Local energies for Rydberg atoms with blockade on a graph of seven sites and eight bonds

The bonds ⟨ij⟩ are 1–2, 1–3, 2–3, 3–4, 4–5, 5–6, 5–7, 6–7. Each atom is 0 or 1 (excited, at energy δ), and bonded atoms are never both excited. Each allowed flip has amplitude −g. Enclose the lowest eigenvalue E₀ for
  (a) g = 1 on sites 3, 4, 5 and 2 elsewhere; δ = −1 on sites 3, 5 and 2 elsewhere
  (b) g = 3; δ = −2
  (c) g = 2 on site 4 and 1 elsewhere; δ = 1 on sites 3, 4, 5 and −2 elsewhere

Bounds are rounded outwards (lower ones down, upper ones up). Percentages come from the rounded numbers as printed.

(a) No off-diagonal element is positive, so by Perron–Frobenius some ground state is nonnegative and has every symmetry. Up to the site permutations (1 6 2 7)(3 5) and (1 2), the amplitudes (with their weights) are ψ₁ on 0000000 (1), ψ₂ on 1000000 (4), ψ₃ on 0010000 (2), ψ₄ on 0001000 (1), ψ₅ on 1001000 (4), ψ₆ on 1000100 (4), ψ₇ on 1000010 (4), ψ₈ on 0010100 (1), ψ₉ on 1001010 (4). The weight w counts the configurations that share an amplitude. H is symmetric for the squared norm Σ wψ², and ⟨H⟩ = Σ wψ(Hψ)/Σ wψ². On the amplitudes, H acts as
  (Hψ)₁ = −8ψ₂ − 2ψ₃ − ψ₄
  (Hψ)₂ = −2ψ₁ + 2ψ₂ − ψ₅ − ψ₆ − 4ψ₇
  (Hψ)₃ = −ψ₁ − ψ₃ − 4ψ₆ − ψ₈
  (Hψ)₄ = −ψ₁ + 2ψ₄ − 8ψ₅
  (Hψ)₅ = −ψ₂ − 2ψ₄ + 4ψ₅ − 4ψ₉
  (Hψ)₆ = −ψ₂ − 2ψ₃ + ψ₆
  (Hψ)₇ = −4ψ₂ + 4ψ₇ − ψ₉
  (Hψ)₈ = −2ψ₃ − 2ψ₈
  (Hψ)₉ = −4ψ₅ − ψ₇ + 6ψ₉
The row sums are −11, −6, −7, −7, −3, −2, −1, −4, 1, so E₀ ≥ −11 (Gershgorin).

For any positive ψ, the lowest level is a weighted average of the entry-by-entry ratios Hψ/ψ, as the overlap of ψ with that nonnegative ground state shows. So the least ratio is a lower bound (Barta), while ⟨H⟩ is an upper bound. ψ = (4, 2, 2, 2, 1, 1, 1, 1, 1) gives Hψ = (−22, −10, −11, −8, −6, −5, −5, −6, 1), with ratios −5.5, −5, −5.5, −4, −6, −5, −5, −6, 1. The least gives E₀ ≥ −6, and ⟨H⟩ = (−88 − 80 − 44 − 16 − 24 − 20 − 20 − 6 + 4)/(16 + 16 + 8 + 4 + 4 + 4 + 4 + 1 + 4) = −294/61 ≤ −4.8196.

ψ = (13, 6, 8, 4, 2, 4, 3, 5, 1) gives Hψ = (−68, −32, −42, −21, −10, −18, −13, −26, −5), with ratios of about −5.23, −5.33, −5.25, −5.25, −5, −4.5, −4.33, −5.2, −5. The least gives E₀ ≥ −16/3 ≥ −5.3334, and ⟨H⟩ = (−884 − 768 − 672 − 84 − 80 − 288 − 156 − 130 − 20)/(169 + 144 + 128 + 16 + 16 + 64 + 36 + 25 + 4) = −1541/301 ≤ −5.1196.

Hence −5.3334 ≤ E₀ ≤ −5.1196, a gap of 6.9% of the trial energy's depth below the best unsymmetrized configuration (at −2). Numerically (uncertified) E₀ ≈ −5.1318, so the lower bound has 94% of the slack.

(b) Now
  (Hψ)₁ = −12ψ₂ − 6ψ₃ − 3ψ₄
  (Hψ)₂ = −3ψ₁ − 2ψ₂ − 3ψ₅ − 3ψ₆ − 6ψ₇
  (Hψ)₃ = −3ψ₁ − 2ψ₃ − 6ψ₆ − 3ψ₈
  (Hψ)₄ = −3ψ₁ − 2ψ₄ − 12ψ₅
  (Hψ)₅ = −3ψ₂ − 3ψ₄ − 4ψ₅ − 6ψ₉
  (Hψ)₆ = −3ψ₂ − 3ψ₃ − 4ψ₆
  (Hψ)₇ = −6ψ₂ − 4ψ₇ − 3ψ₉
  (Hψ)₈ = −6ψ₃ − 4ψ₈
  (Hψ)₉ = −6ψ₅ − 3ψ₇ − 6ψ₉
The row sums are −21, −17, −14, −17, −16, −10, −13, −10, −15, so E₀ ≥ −21.

ψ = (6, 4, 3, 6, 5, 2, 3, 2, 4) gives Hψ = (−84, −65, −42, −90, −74, −29, −48, −26, −63), with ratios −14, −16.25, −14, −15, −14.8, −14.5, −16, −13, −15.75. The least gives E₀ ≥ −65/4 = −16.25, and ⟨H⟩ = (−504 − 1040 − 252 − 540 − 1480 − 232 − 576 − 52 − 1008)/(36 + 64 + 18 + 36 + 100 + 16 + 36 + 4 + 64) = −2842/187 ≤ −15.1978.

ψ = (18, 14, 8, 19, 16, 6, 11, 5, 14) gives Hψ = (−273, −214, −121, −284, −247, −90, −170, −68, −213), with ratios of about −15.17, −15.29, −15.125, −14.95, −15.44, −15, −15.45, −13.6, −15.21. The least gives E₀ ≥ −170/11 ≥ −15.4546, and ⟨H⟩ = (−4914 − 11984 − 1936 − 5396 − 15808 − 2160 − 7480 − 340 − 11928)/(324 + 784 + 128 + 361 + 1024 + 144 + 484 + 25 + 784) ≤ −15.2651.

Hence −15.4546 ≤ E₀ ≤ −15.2651, a gap of 2.0% of the trial energy's depth below the best unsymmetrized configuration (at −6). Numerically E₀ ≈ −15.2697, so the lower bound has 98% of the slack.

(c) Now
  (Hψ)₁ = −4ψ₂ − 2ψ₃ − 2ψ₄
  (Hψ)₂ = −ψ₁ − 2ψ₂ − 2ψ₅ − ψ₆ − 2ψ₇
  (Hψ)₃ = −ψ₁ + ψ₃ − 2ψ₆ − ψ₈
  (Hψ)₄ = −2ψ₁ + ψ₄ − 4ψ₅
  (Hψ)₅ = −2ψ₂ − ψ₄ − ψ₅ − 2ψ₉
  (Hψ)₆ = −ψ₂ − ψ₃ − ψ₆
  (Hψ)₇ = −2ψ₂ − 4ψ₇ − 2ψ₉
  (Hψ)₈ = −2ψ₃ + 2ψ₈
  (Hψ)₉ = −2ψ₅ − 2ψ₇ − 3ψ₉
The row sums are −8, −8, −3, −5, −6, −3, −8, 0, −7, so E₀ ≥ −8.

ψ = (4, 4, 1, 3, 3, 1, 5, 1, 4) gives Hψ = (−24, −29, −6, −17, −22, −6, −36, 0, −28), with ratios of about −6, −7.25, −6, −5.67, −7.33, −6, −7.2, 0, −7. The least gives E₀ ≥ −22/3 ≥ −7.3334, and ⟨H⟩ = (−96 − 464 − 12 − 51 − 264 − 24 − 720 − 448)/(16 + 64 + 2 + 9 + 36 + 4 + 100 + 1 + 64) = −2079/296 ≤ −7.0236.

ψ = (12, 15, 3, 9, 12, 3, 19, 1, 15) gives Hψ = (−84, −107, −16, −63, −81, −21, −136, −4, −107), with ratios of about −7, −7.13, −5.33, −7, −6.75, −7, −7.16, −4, −7.13. The least gives E₀ ≥ −136/19 ≥ −7.1579, and ⟨H⟩ = (−1008 − 6420 − 96 − 567 − 3888 − 252 − 10336 − 4 − 6420)/(144 + 900 + 18 + 81 + 576 + 36 + 1444 + 1 + 900) ≤ −7.0709.

Hence −7.1579 ≤ E₀ ≤ −7.0709, a gap of 2.8% of the trial energy's depth below the best unsymmetrized configuration (at −4). Numerically E₀ ≈ −7.0774, so the lower bound has 93% of the slack.